Testing eleven moments of four fermion modes

The c are fermion operators, and n = c†c. Does any state have these means?
  (a) ⟨n₁⟩ = 0.5, ⟨n₂⟩ = 0.9, ⟨n₃⟩ = 0.7, ⟨n₄⟩ = 0.9, ⟨n₁n₂⟩ = 0, ⟨n₁n₄⟩ = 0, ⟨n₂n₃⟩ = 0.6, ⟨c†₁c₂⟩ = 0, ⟨n₂c†₁c₄⟩ = 0.2, ⟨n₃c†₁c₂⟩ = −0.1, ⟨n₃c†₁c₄⟩ = −0.4
  (b) ⟨n₁⟩ = 0.34, ⟨n₂⟩ = 0.36, ⟨n₃⟩ = 0.34, ⟨n₄⟩ = 0.96, ⟨n₁n₂⟩ = 0.02, ⟨n₁n₄⟩ = 0.32, ⟨n₂n₃⟩ = 0.02, ⟨c†₁c₂⟩ = 0.32, ⟨n₂c†₁c₄⟩ = 0.08, ⟨n₃c†₁c₂⟩ = −0.2, ⟨n₃c†₁c₄⟩ = 0
  (c) ⟨n₁⟩ = 0.2, ⟨n₂⟩ = 0.5, ⟨n₃⟩ = 0.7, ⟨n₄⟩ = 0.5, ⟨n₁n₂⟩ = 0.1, ⟨n₁n₄⟩ = 0.1, ⟨n₂n₃⟩ = 0.5, ⟨c†₁c₂⟩ = 0.2, ⟨n₂c†₁c₄⟩ = 0, ⟨n₃c†₁c₂⟩ = 0.1, ⟨n₃c†₁c₄⟩ = −0.1
  (d) ⟨n₁⟩ = 0.44, ⟨n₂⟩ = 0.44, ⟨n₃⟩ = 0.56, ⟨n₄⟩ = 0.56, ⟨n₁n₂⟩ = 0.04, ⟨n₁n₄⟩ = 0.36, ⟨n₂n₃⟩ = 0.26, ⟨c†₁c₂⟩ = −0.1, ⟨n₂c†₁c₄⟩ = 0.26, ⟨n₃c†₁c₂⟩ = −0.22, ⟨n₃c†₁c₄⟩ = −0.02

(a) For A = x₁·c†₁c₄ + x₂·c†₂c₁ + x₃·n₂ + x₄·n₃ with real x, every state has ⟨A†A⟩ = xᵀMx ≥ 0 (the G condition). Here Mᵢⱼ is the real part of ⟨Oᵢ†Oⱼ⟩, for the operators O in A. The given means are real, so the adjoint of each operator has the same mean:
  M₁₁ = ⟨n₄⟩ − ⟨n₁n₄⟩; M₁₂ = 0; M₁₃ = ⟨n₂c†₁c₄⟩; M₁₄ = ⟨n₃c†₁c₄⟩
  M₂₂ = ⟨n₁⟩ − ⟨n₁n₂⟩; M₂₃ = ⟨c†₁c₂⟩; M₂₄ = ⟨n₃c†₁c₂⟩
  M₃₃ = ⟨n₂⟩; M₃₄ = ⟨n₂n₃⟩
  M₄₄ = ⟨n₃⟩
With the given numbers, M = [[0.9, 0, 0.2, −0.4], [0, 0.5, 0, −0.1], [0.2, 0, 0.9, 0.6], [−0.4, −0.1, 0.6, 0.7]]. No principal 2 × 2 minor is negative. Completing squares,
  10xᵀMx = (1/5)(5x₂ − x₄)² + (1/9)(9x₁ + 2x₃ − 4x₄)² + (1/693)(77x₃ + 62x₄)² − (202/385)x₄².

The squared forms are independent, so a negative coefficient makes xᵀMx negative for some x, and no state has these means. For example, A = −2n₂ + 3n₃ + 2c†₁c₄ + c†₂c₁ demands ⟨n₁⟩ + 4⟨n₂⟩ + 9⟨n₃⟩ + 4⟨n₄⟩ − 4⟨c†₁c₂⟩ − ⟨n₁n₂⟩ − 4⟨n₁n₄⟩ − 12⟨n₂n₃⟩ − 8⟨n₂c†₁c₄⟩ + 6⟨n₃c†₁c₂⟩ + 12⟨n₃c†₁c₄⟩ ≥ 0, but 0.5 + 4·0.9 + 9·0.7 + 4·0.9 − 12·0.6 − 8·0.2 + 6·(−0.1) + 12·(−0.4) = −0.2.

(b) With the given numbers, M = [[0.64, 0, 0.08, 0], [0, 0.32, 0.32, −0.2], [0.08, 0.32, 0.36, 0.02], [0, −0.2, 0.02, 0.34]]. Completing squares,
  50xᵀMx = (1/2)(8x₁ + x₃)² + (1/4)(8x₂ + 8x₃ − 5x₄)² + (1/6)(3x₃ + 22x₄)² − (839/12)x₄².

No state has these means: A = −n₂ + n₃ + c†₂c₁ demands ⟨n₁⟩ + ⟨n₂⟩ + ⟨n₃⟩ − 2⟨c†₁c₂⟩ − ⟨n₁n₂⟩ − 2⟨n₂n₃⟩ + 2⟨n₃c†₁c₂⟩ ≥ 0, but 0.34 + 0.36 + 0.34 − 2·0.32 − 0.02 − 2·0.02 + 2·(−0.2) = −0.06.

(c) With the given numbers, M = [[0.4, 0, 0, −0.1], [0, 0.1, 0.2, 0.1], [0, 0.2, 0.5, 0.5], [−0.1, 0.1, 0.5, 0.7]]. Completing squares,
  10xᵀMx = (1/4)(4x₁ − x₄)² + (x₂ + 2x₃ + x₄)² + (x₃ + 3x₄)² − (13/4)x₄².

No state has these means: A = −2n₂ + n₃ + 2c†₂c₁ demands 4⟨n₁⟩ + 4⟨n₂⟩ + ⟨n₃⟩ − 8⟨c†₁c₂⟩ − 4⟨n₁n₂⟩ − 4⟨n₂n₃⟩ + 4⟨n₃c†₁c₂⟩ ≥ 0, but 4·0.2 + 4·0.5 + 0.7 − 8·0.2 − 4·0.1 − 4·0.5 + 4·0.1 = −0.1.

(d) With the given numbers, M = [[0.2, 0, 0.26, −0.02], [0, 0.4, −0.1, −0.22], [0.26, −0.1, 0.44, 0.26], [−0.02, −0.22, 0.26, 0.56]]. Completing squares,
  50xᵀMx = (1/10)(10x₁ + 13x₃ − x₄)² + (1/20)(20x₂ − 5x₃ − 11x₄)² + (77/20)(x₃ + 3x₄)² − (64/5)x₄².

No state has these means: A = −2n₂ + n₃ + 2c†₁c₄ demands 4⟨n₂⟩ + ⟨n₃⟩ + 4⟨n₄⟩ − 4⟨n₁n₄⟩ − 4⟨n₂n₃⟩ − 8⟨n₂c†₁c₄⟩ + 4⟨n₃c†₁c₄⟩ ≥ 0, but 4·0.44 + 0.56 + 4·0.56 − 4·0.36 − 4·0.26 − 8·0.26 + 4·(−0.02) = −0.08.